One electron on the bare nuclei of C₃H₄S (SMILES C#CSC)

The 8 nuclei of C₃H₄S are fixed by this idealized Z-matrix, in bohr and degrees:
C1
C2 C1 2.25
S3 C2 3.2 C1 180
C4 S3 3.4 C2 99
H5 C1 2 C2 180
H6 C4 2.05 S3 109 C2 180
H7 C4 2.05 S3 111 C2 −60
H8 C4 2.05 S3 111 C2 60
One nonrelativistic electron in ℝ³ has H = −½Δ − Σ Zᵢ/rᵢ in atomic units. We enclose the deepest levels of this ion, C₃H₄S³⁷⁺.

Bounds are rounded outwards (lower ones down, upper ones up). Percentages come from the printed numbers.

Near a nucleus Z, the other 7 attract by Φ + U₁ + U₂ + …, where the multipole Uₗ has the angular mean square (Mₗrˡ)²/(2l+1), so M₁ is the field. Its 1s level should be near e = −Z²/2 − Φ. Distances are shown rounded, but all sums use them unrounded.
S3: Φ = 6/5.45 + 6/3.2 + 6/3.4 + 1/7.45 + 1/4.51 + 2×1/4.56 ≈ 5.536, so e ≈ −133.536. The fields, 0.59 from C2, 0.52 from C4, 0.20 from C1, 0.049 from H6 and 3 more, combine to M₁ = 0.953; M₂ = 0.211 and M₃ = 0.089.

Cutting space into disjoint balls and their exterior, with Neumann conditions, lowers every level. For a nucleus alone in a ball of radius d, the slopes of hydrogen's regular s and p solutions at Zd give floors, in units of Z²: S (d = 0.9) has its first two levels above −0.501×256 and −0.127×256; C (d = 0.7) has no level under −0.522×36; H (d = 0.6) has no level under −2.557. In S3's ball the others attract by at most Σ Z/(distance − 0.9) ≈ 6/4.55 + 6/2.3 + 6/2.5 + 1/6.55 + 1/3.61 + 2×1/3.66, which rounds up to 7.4. The exterior's potential is harmonic, so it is lowest on some ball's surface. For each ball, here are that attraction, the floors under its first two levels, and the floor under the potential on its surface.
ball | others | first | second | surface
C1 | 9.5 | −28.3 | – | −18.1
C2 | 12.6 | −31.4 | – | −21.2
S3 | 7.4 | −135.7 | −40.0 | −25.2
C4 | 10.7 | −29.5 | – | −19.3
H7 (the worst H) | 11.3 | −13.9 | – | −13.0
So at most one level lies under ρ = −40, set by S3's second level, and the ground energy is at least −135.7, against −722 for the united atom. The balls tried give no ρ a full hartree above the 1s levels of C, so those aren't enclosed.

With that count, Temple's lower bound lies about σ²/(−40 − e) under the energy of a trial function with variance σ². A plain 1s has σ² ≈ M₁²/Z² + 9M₂²/2Z⁴ + 45M₃²/Z⁶. The factor 1 + Σ Uₗ(1/(lZ²) + r/((l+1)Z)), over l ≤ L, cancels those multipoles and gains about 9M₁²/4Z⁴ + 15M₂²/2Z⁶ + 525M₃²/8Z⁸.
S3: σ² ≈ 0.953²/256 + 0.211²/14564 + 0.089²/372827 ≈ 0.0036, and with every remainder bounded it is at most 0.0036, costing 0.0036/93.5 = 3.9×10⁻⁵. Polarizing gains 3.1×10⁻⁵ + 2.0×10⁻⁸ + 1.2×10⁻¹⁰, and leaves σ² ≤ 3.2×10⁻⁶, 2.9×10⁻⁸, 7.1×10⁻⁹ for L = 1, 2, 3.

Temple's and Ritz's bounds take 70 ms of interval arithmetic. The table has the level's enclosure without polarization, its widths before rounding as L grows, and the best enclosure.
level | near | L=0 | widths at L=1, 2, 3 | best | width/Φ
1 | S3 | [−133.535804, −133.535765] | 3×10⁻⁸, 3×10⁻¹⁰, 8×10⁻¹¹ | [−133.535796884, −133.535796883] | 2×10⁻⁸%

To more digits S3's e is in [−133.5357658, −133.5357657], so level 1 lies between 3.10×10⁻⁵ and 3.12×10⁻⁵ below it. The balls' −135.7 was 1.6% too low.